Temple and Schur bounds for Cr₄ as a butterfly

All 4 sites are Cr³⁺ (s = 3/2). H = Σ J Sᵢ·Sⱼ over 5 bonds (model values, cm⁻¹):
J = 7 on 2–4
J = 6 on 1–4, 2–3
J = 4 on 1–2, 1–3
Bound E(S), the lowest energy of total spin S, and find the ground state's spin.

Bounds are rounded outwards (lower ones down, upper ones up), and the terms of Schur's sum are rounded up. Errors and differences come from the printed numbers.

With S(…) summing spins, H is H₀ = 4 S₁·S₂ + 6 S(1,2)·S(3,4) plus V = −2 S₁·S₃ + S₂·S₄. If S(1,2) and S(3,4) have spins a and b, H₀ has Kambe's levels ε = −a(a+1) − 3 b(b+1) + 3 S(S+1) − 15. Piece by piece,
  −2 S₁·S₃ ≥ −2×(3/2)×(3/2) = −4.5
  S₂·S₄ ≥ −(3/2)×(3/2 + 1) = −3.75
So V ≥ −4.5 − 3.75 = −8.25.

By Weyl, a sector's nth level is at least its nth ε − 8.25; ρ is this bound for n = 2. Its first Kambe state has ⟨H⟩ = η ≥ E, where each bond of V adds J × projection factors × the dot product of the groups it joins. V's squared elements w to other states follow from 6j symbols, and only nonzero ones are listed. Temple gives E ≥ η − Σw/(ρ − η) if η < ρ. The Schur complement gives E ≥ L if L < ρ and Σ w/(ε − 8.25 − L) ≤ η − L.

S = 0, 4 multiplets: (a, b) = (3, 3) at ε = −63, (2, 2) at −39, (1, 1) at −23, (0, 0) at −15.
  η = −63 − 2×(1/2)×(1/2)×(−12) + 1×(1/2)×(1/2)×(−12) = −60, and ρ = −47.25.
  To (2, 2) at −39: w = (−2 + 1)²×63/80 = 0.7875
  Temple: E ≥ −60 − 0.7875/12.75 ≥ −60.0618.
  Schur: L = −60.0615 works, as 0.7875/12.8115 ≤ 0.06147 ≤ 0.0615.

S = 1, 9 multiplets: (a, b) = (3, 3) at ε = −57, (2, 3) at −51, (3, 2) at −39, (2, 2) at −33, …
  η = −57 − 2×(1/2)×(1/2)×(−11) + 1×(1/2)×(1/2)×(−11) = −54.25, and ρ = −59.25.
  To (2, 3) at −51: w = (−2 − 1)²×1/4 = 2.25
  To (3, 2) at −39: w = (−2 − 1)²×1/4 = 2.25
  To (2, 2) at −33: w = (−2 + 1)²×7/10 = 0.7
  Temple fails, as η ≥ ρ.
  Schur: L = −59.6817 works, as 2.25/0.4317 + 2.25/12.4317 + 0.7/18.4317 ≤ 5.21196 + 0.18099 + 0.03798 = 5.43093 ≤ 5.4317.

Diagonalization certifies −60.035046 ≤ E(0) ≤ −60.035045. Errors from that upper end, relative to η − E ≈ −60 + 60.035045 = 0.035045, with Schur and Ritz keeping the lowest Kambe states exactly:
  Weyl: ≥ −71.25 (32002%)
  Temple: ≥ −60.0618 (76%)
  1 state: ≥ −60.0615 (75%), ≤ −60 (100%)
  2 states: ≥ −60.035076 (0.088%), ≤ −60.034945 (0.29%)
  3 states: ≥ −60.035046 (<0.01%), ≤ −60.035045 (<0.01%)

For other spins Weyl gives E(2) ≥ −53.25 from (3, 3), E(3) ≥ −35.25 from (3, 3), E(4) ≥ −11.25 from (3, 3), and no less for the rest. So S = 0 is lowest, by between −59.6817 + 60.035045 = 0.353345 and −54.25 + 60.035046 = 5.785046 cm⁻¹.